A two-dimensional donor with Rashba coupling, in a Zeeman field

In effective atomic units, H = ½p² + 1.5(σ_xp_y − σ_yp_x) − 0.25σ_z − 1/r, with Pauli matrices σ. Enclose E, the second level with J_z = L_z + σ_z/2 = 1/2, in the 2D continuum.

Bounds, including intermediate ones, are rounded outwards (lower ones down, upper ones up), and each ε up to which W ≥ 0 is proved is rounded down. Gaps and percentages come from the printed numbers.

Without the attraction, H₀ has the lowest band ½p² − √((1.5p_y)² + (1.5p_x)² + 0.25²). At its minimum the spin makes an angle with the field whose cosine is 1/9, and the energy is E₀ = −1.5²/2 − 0.25²/4.5 = −41/36.

Giving 0.15p² to the attraction puts its second level in this sector, n = 3/2, at −(2/9)/0.3. Then the band of H₀ − 0.15p² starts at −1.5²/1.4 − 0.7·0.25²/4.5 ≥ −1.6169. Together, E ≥ −2.3577.

To prove E ≥ ε, show that H − ε has at most one negative eigenvalue. For a share t of the kinetic energy, write H − ε = [t(p² + λ²)/2 − 1/r] + W. The bracket is diagonal in the Sturmians, which are Coulomb functions with the common exponent λ and ⟨1/r⟩ = 1. Its entries are tλn − 1, with n = radial nodes + |m| + ½, so only the first few are negative. If W ≥ 0, then W ≥ WP(PWP)⁻¹PW for any projector P (Aronszajn), and with P on a few Sturmians that leaves a finite matrix.

Now P takes all Sturmians with n ≤ N. The upper bound is Rayleigh–Ritz's in the same shells, with its own λ, and both are checked in interval arithmetic.
N | functions | λ | t | lower | upper | gap/binding | seconds, given λ
3/2 | 3 | 1.7 | 0.29 | −2.02 | −0.4 | 4.0 | 0.009
5/2 | 5 | 1.9 | 0.2 | −1.79 | −1.18 | 1.5 | 0.009
9/2 | 9 | 1.9 | 0.15 | −1.616 | −1.469 | 0.37 | 0.009
13/2 | 13 | 1.9 | 0.134 | −1.557 | −1.526 | 0.077 | 0.01
19/2 | 19 | 1.9 | 0.13 | −1.5407 | −1.5385 | 0.0055 | 0.009
27/2 | 27 | 1.9 | 0.129 | −1.539616 | −1.539570 | 1.1e-4 | 0.01
39/2 | 39 | 1.9 | 0.129 | −1.53959486 | −1.53959474 | 3.0e-7 | 0.01
The binding energy obeys 0.40070585 ≤ E₀ − E ≤ 0.40070598, and relative gaps use its lower end. The earlier lower bound falls short of the best upper one by 204% (shared kinetic energy).

At N = 27/2 and λ = 1.9, a small t leaves more Sturmians with tλn < 1, and a large t makes W ≥ 0 fail sooner:
t | 1/(tλ) | W ≥ 0 is proved up to ε = | lower
0.01 | 52.6 | −1.1682 | none found
0.03 | 17.5 | −1.2275 | none found
0.07 | 7.52 | −1.3490 | −1.53975
0.129 | 4.08 | −1.5366 | −1.539616
0.25 | 2.11 | −1.9617 | −1.962

The best Ritz function's moments (uncertified) are ⟨1/r⟩ ≈ 0.705, ⟨r⟩ ≈ 1.93, ⟨σ_xp_y − σ_yp_x⟩ ≈ −1.52 and ⟨σ_z⟩ ≈ 0.180. The weights of abs(m) = 0 and 1 are 0.5899 and 0.4101.

Other levels, bounded the same way:
sector | level | lower | upper | level − E ≥ | ≤
J_z = −1/2 | 1 | −3.72758 | −3.72757 | −2.18799 | −2.18797
J_z = 3/2 | 1 | −1.92309 | −1.92308 | −0.38350 | −0.38348
J_z = −3/2 | 1 | −1.88337 | −1.88335 | −0.34378 | −0.34375
J_z = 1/2 | 1 | −3.94855 | −3.94835 | −2.40896 | −2.40875

Varying a factor on the coupling:
factor | E₀ | binding at least | at most
0.3 | −0.25 | 0.29898 | 0.29902
0.7 | −0.5796 | 0.38200 | 0.38201
1 | −41/36 | 0.40070 | 0.40071
1.4 | −2.212 | 0.42289 | 0.42291